An electron and a repulsive charge in a disc with a magnetic field: Temple and Lehmann bounds

In effective atomic units, H = ½(−i∇ + A)² + 1/r acts in the 2D continuum region r < 8, with ψ = 0 at r = 8. The vector potential A_φ = 0.05r describes a uniform field B = 0.1. States go as e^(imφ). Enclose E, the lowest level with m = −3. Levels are counted within that sector.

Bounds, including intermediate ones, are rounded outwards (lower ones down, upper ones up). Gaps and percentages come from the printed numbers.

If E < ρ ≤ E₂, the second level, then (H − E)(H − ρ) ≥ 0. That gives Temple's E ≥ ⟨H⟩ − variance/(ρ − ⟨H⟩) whenever ⟨H⟩ < ρ. Here ½(m/r + A_φ)² = 4.5/r² − 0.15 + 0.00125r². Since 1/r − 0.15 + 0.00125r² ≥ 0.0535, and the second level without it is at least 0.7443, E₂ ≥ 0.7978. Rounding down, take ρ = 0.79.

Put r = 8x and write the radial function as r³ f(x). On 0 < x < 1,
  Hf = [−25x f″ − 175f′ + (400 − 480x + 256x³)f]/(3200x).
The measure is x⁷ dx, and f needs f(1) = 0. The first three basis functions are
  f₁ = 1 − x,  Hf₁ = (23/128)/x − 11/40 + (3/20)x + (2/25)x² − (2/25)x³
  f₂ = x − x²,  Hf₂ = −(7/128)/x + 1/4 − (11/40)x + (3/20)x² + (2/25)x³ − (2/25)x⁴
  f₃ = x² − x³,  Hf₃ = −1/8 + (43/128)x − (11/40)x² + (3/20)x³ + (2/25)x⁴ − (2/25)x⁵
i, j | ⟨fᵢ, fⱼ⟩ | ⟨fᵢ, Hfⱼ⟩ | ⟨Hfᵢ, Hfⱼ⟩
1, 1 | 1/360 | 104417/88704000 | ≈6.44825720e-4
1, 2 | 1/495 | 9851/10982400 | ≈5.80954095e-4
2, 2 | 1/660 | 11191/15375360 | ≈5.78386179e-4
1, 3 | 1/660 | 8143/11531520 | ≈5.42191450e-4
2, 3 | 1/858 | 173521/288288000 | ≈5.75389638e-4
3, 3 | 1/1092 | 4737/9152000 | ≈5.97687215e-4

Alone, f₁ has ⟨H⟩ = 104417/246400 ≈ 0.424 and variance 0.05256. Subtracting 0.05256/0.366 ≈ 0.144 gives E ≥ 0.280.
The 2×2 secular equation ε² − 1.42071ε + 0.409370 ≈ 0 has roots 0.40176 and 1.0190 (rounded up), so E ≤ 0.40176. Lehmann's vector, which maximizes the Temple bound, is near
  f = 5f₁ − 4f₂ = 5 − 9x + 4x²,
  Hf = (143/128)/x − 19/8 + (37/20)x − (1/5)x² − (18/25)x³ + (8/25)x⁴,
with ⟨H⟩ = 239621/594048 ≈ 0.403370 and variance 0.003198. Subtracting 0.003198/0.3866 ≈ 0.008272 gives E ≥ 0.39509.
The 3×3 secular equation ε³ − 3.251406ε² + 2.874143ε − 0.6927071 ≈ 0 has roots 0.39904, 0.88024 and 1.9722 (rounded up), so E ≤ 0.39904. Lehmann's vector is near
  f = 3f₁ + 6f₂ − 7f₃ = 3 + 3x − 13x² + 7x³,
  Hf = (27/128)/x + 31/20 − (2273/640)x + (613/200)x² − (81/100)x³ − (26/25)x⁴ + (14/25)x⁵,
with ⟨H⟩ ≈ 0.39971 and variance 9.217e-4. Subtracting 9.217e-4/0.3903 ≈ 0.00236 gives E ≥ 0.39735.

More polynomials close the gap, which is given relative to Δ = E₂ − E ≈ 0.465:
functions | Ritz upper | Temple with Ritz's vector | Lehmann lower | gap/Δ | seconds
1 | 0.43 | 0.28 | 0.28 | 0.32 | 0.001
2 | 0.4018 | 0.3915 | 0.3952 | 0.014 | 0.002
3 | 0.3991 | 0.3941 | 0.3973 | 0.0039 | 0.003
4 | 0.39874 | 0.39853 | 0.39863 | 2.4e-4 | 0.004
6 | 0.39871948 | 0.39871829 | 0.39871885 | 1.4e-6 | 0.01
8 | 0.3987194305 | 0.3987194276 | 0.3987194291 | 3.0e-9 | 0.01

The lower bound that each floor gives, with three functions (the last is min Hψ/ψ for a polynomial with one node):
floor | ρ | Lehmann
potential's minimum | 0.7978 | 0.39739
local energy | 0.863 | 0.39777
At ρ = 0.79, raising the lower bound from 0.3973 to 0.3987194291 closes 79% of the 3-function gap.

Local-energy bounds on the lowest level at five values of m:
m | lower | upper
1 | 0.42753 | 0.42754
0 | 0.34971 | 0.34972
−1 | 0.32753 | 0.32754
−2 | 0.34812 | 0.34813
−3 | 0.39871 | 0.39872
So E lies above the lowest levels of m = 0, −1 and −2, and below every level of m = 1.